A donor in a prolate valley and a magnetic field

The masses along x, y and z are 1, 1 and 5. In effective atomic units H = ½(p_x + A_x)² + ½(p_y + A_y)² + 0.1p_z² − 1/r, with A = 0.25(−y, x, 0) for a field B = 0.5. Enclose E, the lowest level with L_z = m = −2 and even parity under z → −z, in the 3D continuum.

Bounds are rounded outwards (lower ones down, upper ones up), and each ε up to which W ≥ 0 is proved is rounded down. Gaps and percentages come from the printed numbers.

Without the attraction the spectrum starts at E₀ = 0.25, the lowest Landau level.

Lowering every inverse mass to 0.2 and dropping the harmonic term leaves a Coulomb level with n = 3, so E ≥ −1/(2·0.2·3²) − 0.5 ≥ −0.7778. The kinetic energy contains 0.1(p_x² + p_y² + p_z²) and 0.4(p_x² + p_y²). Each can take part of the charge, as a Coulomb problem in 3 and 2 dimensions with n ≥ 3 and 5/2. Shares in the ratio 1.8 : 5 give E ≥ −1/13.6 − 0.5 ≥ −0.5736. From above, the trial function r² e^(−λr) with nℓ = 3d has ⟨H⟩ = (31/70)λ² − (1/3)λ − 0.5 + 0.375/λ², and λ = 1.1 gives E ≤ −0.0208.

To prove E ≥ ε, show that H − ε has no negative eigenvalue. For a share t of the kinetic energy, write H − ε = [t(p² + λ²)/2 − 1/r] + W. The bracket is diagonal in the Sturmians, which are Coulomb functions with the common exponent λ and ⟨1/r⟩ = 1. Its entries are tλn − 1, with n = radial nodes + ℓ + 1, so only the first few are negative. W is a sum of squares ‖Xψ‖². Projecting each Xψ on a few Sturmians can only lower it, and leaves a finite matrix (Bazley–Fox).

Take t = 0.2, λ = 1.3 and ε = −0.0691, so that W = 0.4|p_x − ip_y − 0.25i(x − iy)|² + 0.00625(x² + y²) + 0.0001 in this sector, where |X|² means X†X. Drop the last term, which is positive. Let c₁ to c₈ be ψ's coefficients on (nℓ) = 3d, 4d, 5d, 5g, 6d, 6g, 7d, 7g. The bracket is nonnegative on all others, and on these it gives
  −0.22c₁² + 0.04c₂² + 0.3c₃² + 0.3c₄² + 0.56c₅² + 0.56c₆² + 0.82c₇² + 0.82c₈².
Projected on n ≤ 5, the term in |p_x − ip_y − 0.25i(x − iy)|² adds
  0.3250(c₁ + 1.502c₂ + 0.4171c₃ + 0.5959c₄ − 1.165c₅ + 0.5385c₆ + 0.1898c₇ − 0.1106c₈)²
  + 0.03640(c₂ − 6.955c₃ + 1.748c₄ + 4.974c₅ − 2.499c₆ − 0.6945c₇ + 0.4047c₈)².
The term in x² + y² adds
  0.1024(c₁ − (√6/2)c₂ + (√21/7)c₃ − (5√7/42)c₄ − (√14/28)c₅ + (√70/84)c₆)²
  + 0.1536(c₂ − (3√14/7)c₃ + (5√42/189)c₄ + (3√21/14)c₅ − 0.3524c₆ − (√21/21)c₇ + 0.1271c₈)²
  + 0.08876(c₃ − (31√6/52)c₅ + (3√6/13)c₇)²
  + 0.1027(c₄ − (7√10/26)c₆ + (2√55/65)c₈)²
  + 0.02068(c₅ − (2/3)c₇)²
  + 0.06620(c₆ − (√22/11)c₈)².
The sum has the diagonal 0.207, 1.12, 2.64, 0.644, 2.26, 1.04, 0.894, 0.850. Eliminating c₈ down to c₁ gives the pivots 0.850, 0.894, 1.02, 1.71, 0.621, 1.00, 0.660, 0.028. With no negative pivots, E ≥ −0.0691.

Now every square is projected on n ≤ N + 1. The upper bound is Rayleigh–Ritz's on n ≤ N, with its own λ, and both are checked in interval arithmetic.
N | functions | λ | t | lower | upper | gap/binding | seconds, given λ
3 | 1 | 1.5 | 0.167 | −0.0645 | −0.020 | 0.15 | 0.06
4 | 2 | 1.6 | 0.15 | −0.0591 | −0.0476 | 0.037 | 0.05
5 | 4 | 1.9 | 0.12 | −0.05701 | −0.0541 | 0.0095 | 0.05
7 | 9 | 1.9 | 0.12 | −0.056757 | −0.05628 | 0.0016 | 0.06
9 | 16 | 2.5 | 0.079 | −0.0567435 | −0.056720 | 7.7e-5 | 0.07
12 | 30 | 3 | 0.058 | −0.05674223 | −0.05674206 | 5.5e-7 | 0.08
The binding energy obeys 0.30674206 ≤ E₀ − E ≤ 0.30674223, and relative gaps use its lower end. The earlier lower bounds fall short of the best upper one by 235% (heaviest mass), 168% (split charge) and 4.0% (the worked projection).

At N = 9 and ε = −0.0567435, W = 0.4605|p_x − ip_y − 0.25i(x − iy)|² + 0.00246875(x² + y²) + 0.0605p_z² + 0.0006185. Without the term in |p_x − ip_y − 0.25i(x − iy)|², the bound is −0.42; without x² + y², the bound is −0.082; without p_z², the bound is −0.073.

Keeping only the lowest angular momenta (up to max ℓ + 1 in the projections), at N = 9 and the same λ, with t searched afresh:
max ℓ | its weight in ψ at N = 12 (uncertified) | lower | upper
2 | 0.9919 | −0.0609 | −0.0551
4 | 0.0077 | −0.056824 | −0.05658
6 | 3.2e-4 | −0.0567465 | −0.056714

At N = 9 and λ = 2.5, a small t leaves more Sturmians with tλn < 1, and a large t makes W ≥ 0 fail sooner:
t | 1/(tλ) | W ≥ 0 is proved up to ε = | lower
0.008 | 50.0 | 0.2190 | none found
0.02 | 20.0 | 0.1725 | none found
0.04 | 10.0 | 0.0950 | −5.3
0.079 | 5.06 | −0.0562 | −0.0567435
0.13 | 3.08 | −0.2538 | −0.254

The best Ritz function's moments (uncertified), with the first trial's in brackets, are ⟨1/r⟩ ≈ 0.345 (0.367), ⟨x² + y²⟩ ≈ 9.85 (9.92), ⟨z²⟩ ≈ 1.26 (1.65), ⟨p_x² + p_y²⟩ ≈ 0.920 (1.04) and ⟨p_z²⟩ ≈ 0.204 (0.173).

Other levels, bounded the same way:
sector | level | lower | upper | level − E ≥ | ≤
m = 0, even in z | 1 | −0.75831 | −0.75830 | −0.70157 | −0.70155
m = 0, odd in z | 1 | −0.20765 | −0.20762 | −0.15091 | −0.15087
m = −1, even in z | 1 | −0.17157 | −0.17155 | −0.11483 | −0.11480

The sector's lowest level of H + gp_z² is concave in g, and its slope is the mean ⟨p_z²⟩. So the chords between lower bounds at ±g and E ≤ −0.05674206 enclose that mean.
g | lower at g | lower at −g | mean ≥ | ≤
0.03 | −0.05114711 | −0.06360222 | 0.186 | 0.229
0.003 | −0.05613570 | −0.05736102 | 0.2021 | 0.2064
0.0003 | −0.05668104 | −0.05680355 | 0.2034 | 0.2050